A sum of squares for a Heisenberg magnet on a square pyramid

Site i has spin sᵢ and spin vector Sᵢ (ħ = 1). Enclose the lowest eigenvalue E₀ of
  H = 2S₁·S₂ + 2S₁·S₄ + 2S₁·S₅ + S₂·S₃ + 2S₂·S₅ + 2S₃·S₄ + 2S₃·S₅ + 2S₄·S₅, with all spins 1/2

Bounds are rounded outwards (lower ones down, upper ones up). Percentages come from the rounded numbers as printed.

The aim is to write the energy as a constant plus squares A†A, whose means cannot be negative. Write [i j] for 4Sᵢ·Sⱼ. For spins ½, [i j]² = 3 − 2[i j] and [i j][j k] + [j k][i j] = 2[i k]. H is unchanged by the site permutation (1 4)(2 3). Average the ground state over the group that this generates, and write ≃ between operators that then have equal means. Let K = 4H ≃ 4[1 2] + 2[1 4] + 4[1 5] + [2 3] + 4[2 5], and take
  A₁ = 4[1 3] + [1 4] + [2 3] + [3 4]
    A₁² = 57 − 30[1 3] + 6[3 4] + 8[1 2] + 6[1 4] + 2[1 4][2 3] − 2[2 3] + 2[2 4] ≃ 57 − 28[1 3] + 14[1 2] + 6[1 4] + 2[1 4][2 3] − 2[2 3]
  A₂ = 10 − [1 4] + 3[2 3] + 4[2 5] + 2[3 4] + 6[3 5]
    A₂² = 298 − 22[1 4] + 90[2 3] + 84[2 5] + 32[3 4] + 72[3 5] − 6[1 4][2 3] − 8[1 4][2 5] − 4[1 3] − 12[1 4][3 5] + 12[2 4] + 16[2 5][3 4] + 24[4 5] ≃ 298 − 22[1 4] + 90[2 3] + 156[2 5] + 32[1 2] − 6[1 4][2 3] − 20[1 4][2 5] + 8[1 3] + 16[1 2][3 5] + 24[1 5]
  A₃ = 22 + 5[1 4] − [2 5] + 8[3 4] + 3[3 5] + 6[4 5]
    A₃² = 889 + 170[1 4] − 46[2 5] + 260[3 4] + 210[3 5] + 240[4 5] − 10[1 4][2 5] + 80[1 3] + 30[1 4][3 5] + 60[1 5] − 16[2 5][3 4] − 6[2 3] − 12[2 4] ≃ 889 + 170[1 4] + 164[2 5] + 260[1 2] + 300[1 5] + 20[1 4][2 5] + 68[1 3] − 16[1 2][3 5] − 6[2 3]
Let W = 2A₁² + A₂² + A₃², and compare it with the energy term by term:
operator | coefficient in W | in 80K
[1 2] | 2·14 + 32 + 260 = 320 | 320
[1 4] | 2·6 − 22 + 170 = 160 | 160
[1 5] | 24 + 300 = 324 | 320
[2 3] | 2·(−2) + 90 − 6 = 80 | 80
[2 5] | 156 + 164 = 320 | 320
[1 3] | 2·(−28) + 8 + 68 = 20 | 0
[1 4][2 3] | 2·2 − 6 = −2 | 0
[1 4][2 5] | −20 + 20 = 0 | 0
[1 2][3 5] | 16 − 16 = 0 | 0
1 | 2·57 + 298 + 889 = 1301 | 0
So 80K ≃ W − 1301 − 4[1 5] − 20[1 3] + 2[1 4][2 3]. As ⟨W⟩ ≥ 0 and each bracket is −3 or 1, 4E₀ ≥ (−1301 − 4 − 20 − 6)/80 = −16.6375.

For an upper bound, take 3a + 3b + c, where a = (1,2)(3,5), b = (2,5)(3,4), c = (1,4)(2,5) are products of singlets (↑↓ − ↓↑)/√2, with the free spin up. Between two of them, Sᵢ·Sⱼ is −3/4 or 3/4 times the overlap if their bonds link i to j in an odd or even number of steps, and otherwise 0. So
  ⟨a|H|a⟩ = (3/4)(−2 − 2) = −3
  ⟨a|b⟩ = −1/4, ⟨a|H|b⟩ = (−3/16)(−2 + 2 + 2 + 1 − 2 − 2 − 2 + 2) = 3/16
  ⟨a|c⟩ = 1/4, ⟨a|H|c⟩ = (3/16)(−2 − 2 + 2 + 1 − 2 + 2 − 2 − 2) = −15/16
  ⟨b|H|b⟩ = (3/4)(−2 − 2) = −3
  ⟨b|c⟩ = 1/2, ⟨b|H|c⟩ = (3/8)(−2 − 2 − 2) = −9/4
  ⟨c|H|c⟩ = (3/4)(−2 − 2) = −3
and ⟨H⟩ = [9·(−3) + 18·(3/16) + 6·(−15/16) + 9·(−3) + 6·(−9/4) − 3]/[9 + 18·(−1/4) + 6·(1/4) + 9 + 6·(1/2) + 1] = −291/76 ≤ −3.8289.

Hence −4.1594 ≤ E₀ ≤ −3.8289, a gap of 8.6% of the trial energy's depth below the spectrum's mean (at 0). Numerically (uncertified) E₀ ≈ −3.8680, so the lower bound has 88% of the slack.